Spin conditions in density-matrix bounds: CS₂⁺ with S1–C–S2 at 135°, (11e, 8o)

The model geometry is linear, with these bond lengths in Å: each C–S 1.56. From there the angle S1–C–S2 is set to 135°. H is the Coulomb Hamiltonian of 11 electrons in the 8 natural orbitals of a ²B₂ CASSCF/cc-pVDZ solution, with 13 inner orbitals (6 a₁, 1 a₂, 1 b₁, 5 b₂) kept full. This finite model is defined by its integrals in double precision, and its lower bounds say nothing about the continuum.

Orbitals (C2v labels; main atomic weights):
1 (b₂): σ(C–S); S 3p 53%, S 3s 30%
2 (a₁): σ(C–S); S 3p 47%, S 3s 28%
3 (b₁): π(C–S); S 3p 56%, C 2p 43%
4 (a₂): nonbonding π; S 3p 99%
5 (a₁): in-plane π(C–S); S 3p 50%, C 2p 42%
6 (b₂): nonbonding; S 3p 100%
7 (a₁): in-plane π*(C–S); S 3p 50%, C 2p 43%
8 (b₁): π*(C–S); C 2p 55%, S 3p 43%

The determinant Φ with occupations |22222100⟩ and unpaired spins up lies at −832.5392 hartree. E is H's lowest doublet eigenvalue, in millihartree (mEh) from there, and −E will be called the correlation energy. How much does each way of imposing the spin tighten the lower bound, and can the bounds order the doublet and the quartet of this H?

Energy bounds are rounded outwards (lower ones down, upper ones up). The gaps and percentages that follow come from the printed numbers.

⟨H⟩ is linear in the one- and two-electron density matrices (the moments), so its minimum under conditions that every state obeys is a lower bound, here certified in interval arithmetic. The minimizing moments are called the optimum. With annihilators a, occupations n = a†a and their total N, ⟨B†B⟩ ≥ 0 for any linear combination B of monomials aa (D), a†a† (Q) or a†a (G). For aaa (T1) or a†aa (T2), the three-electron terms cancel in ⟨B†B + BB†⟩ ≥ 0. T2′ is ⟨B†B + CC†⟩ ≥ 0, where C is of type a†aa and B adds single annihilators to it.

Full CI (252 ²B₂ functions) gives a state Ψ with the leading weights |22222100⟩ 0.876, |22221110⟩ 0.036, |22220120⟩ 0.021, |22121111⟩ 0.015, |22211201⟩ 0.013, |22022102⟩ 0.0078 and occupations 1.994, 1.991, 1.963, 1.957, 1.885, 1.011, 0.116, 0.083. Another doublet lies only about 16 mEh higher, so an optimum may resemble a mixture of states more than Ψ. Ψ proves E ≤ −96.246 and is numerically exact, so a lower bound's gap to that is its own slack. The lowest quartet (⁴B₁, led by |22212110⟩ 0.883, |22112111⟩ 0.035) is at most 23.032 and the lowest sextet (⁶A₁, led by |22211111⟩ 0.982, |22111112⟩ 0.0077) is at most 234.4.

With only ⟨X(N − 11)⟩ = 0, for X = 1 or a†a, every spin is admitted. ⟨X(S_z − 1/2)⟩ = 0 admits every S ≥ 1/2. ⟨S²⟩ = 3/4 can also be put on spin-averaged moments. One can also fix ⟨S²⟩ together with any S_z of the doublet. In the top component, S_z = 1/2, which is Ψ's and has 6 ↑ and 5 ↓ electrons, ⟨S₋S₊⟩ = 3/4 − 1/2×3/2 = 0, so ⟨XS₊⟩ = 0 as well.

Lower bounds on E, with gaps over the correlation energy (– was not run):
imposed | moments | DQG | DQG+T1 | DQG+T1+T2′ | seconds | ⟨S²⟩ at DQG
no spin | 319 | −125.2 (30%) | −115.57 (20%) | −99.51 (3.4%) | 0.1/0.2/1.5 | 0.48
S², averaged | 319 | −122.1 (27%) | −115.33 (20%) | −99.47 (3.3%) | 0.08/0.2/1.3 | 0.75
S_z = 1/2 alone | 804 | −113.14 (18%) | −108.14 (12%) | – | 0.4/0.8 | 0.77
S², S_z = 1/2, S₊ | 804 | −112.77 (17%) | −107.84 (12%) | −98.068 (1.9%) | 0.4/0.8/6.0 | 0.75

The top component closes 36% of the averaged DQG gap.

With S_z = 1/2 alone, the DQG optimum breaks ⟨XS₊⟩ = 0 for X = a†₆↓a₆↑.
term of XS₊ | Ψ | that optimum
a†₁↑a†₆↓a₆↑a₁↓ | 0.000 | −0.001
a†₂↑a†₆↓a₆↑a₂↓ | −0.001 | −0.001
a†₃↑a†₆↓a₆↑a₃↓ | −0.001 | −0.001
a†₄↑a†₆↓a₆↑a₄↓ | 0.000 | 0.003
a†₅↑a†₆↓a₆↑a₅↓ | −0.011 | −0.011
n₆↓ − n₆↑n₆↓ | 0.027 | 0.044
a†₆↓a†₇↑a₇↓a₆↑ | −0.014 | −0.016
a†₆↓a†₈↑a₈↓a₆↑ | 0.000 | −0.002
sum | 0.000 | 0.015

Even in the top component, the DQG optimum violates T1, for example on orbitals 5 [in-plane π(C–S)], 6 [nonbonding] and 7 [in-plane π*(C–S)]. For B = a₇↓a₆↓a₅↓ (braces are anticommutators), {B†, B} = n₅↓n₆↓n₇↓ + (1−n₅↓)(1−n₆↓)(1−n₇↓) = 1 − n₅↓ − n₆↓ − n₇↓ + n₅↓n₆↓ + n₅↓n₇↓ + n₆↓n₇↓ has the mean 0.001 in Ψ, but −0.017 in that optimum. Alone, this inequality gives E ≥ −112.37, closing 2.4% of the gap.

There too, the DQG optimum violates T2, for example on orbitals 4 [nonbonding π], 5 [in-plane π(C–S)] and 7 [in-plane π*(C–S)]. For B = a†₄↓a₇↑a₅↓, {B†, B} = (1−n₄↓)n₅↓n₇↑ + n₄↓(1−n₅↓)(1−n₇↑) = n₄↓ − n₄↓n₅↓ − n₄↓n₇↑ + n₅↓n₇↑ has the mean 0.029 in Ψ, but −0.007 in that optimum. Alone, this inequality gains next to nothing.

With averaged moments, the DQG optimum violates T1, for example on orbitals 3 [π(C–S)], 4 [nonbonding π] and 8 [π*(C–S)]. For B = a₈↑a₄↑a₃↑, {B†, B} = n₃↑n₄↑n₈↑ + (1−n₃↑)(1−n₄↑)(1−n₈↑) = 1 − n₃↑ − n₄↑ − n₈↑ + n₃↑n₄↑ + n₃↑n₈↑ + n₄↑n₈↑ has the mean 0.004 in the averaged Ψ, but −0.015 in that optimum.

The quartet is bounded with averaged moments and ⟨S²⟩ = 15/4. With the top component's bounds and the two trial energies, that encloses its height above the doublet.
conditions | quartet ≥ | at least | at most
DQG | −23.4 | −23.4 − (−96.246) = 72.846 | 23.032 − (−112.77) = 135.802
DQG+T1 | −8.0 | −8.0 − (−96.246) = 88.246 | 23.032 − (−107.84) = 130.872
DQG+T1+T2′ | −0.3 | −0.3 − (−96.246) = 95.946 | 23.032 − (−98.068) = 121.100
DQG proves that the doublet is the lower of the two in these orbitals, and the last rung pins the splitting to a width of 25.154, or 21% of the trial energies' difference.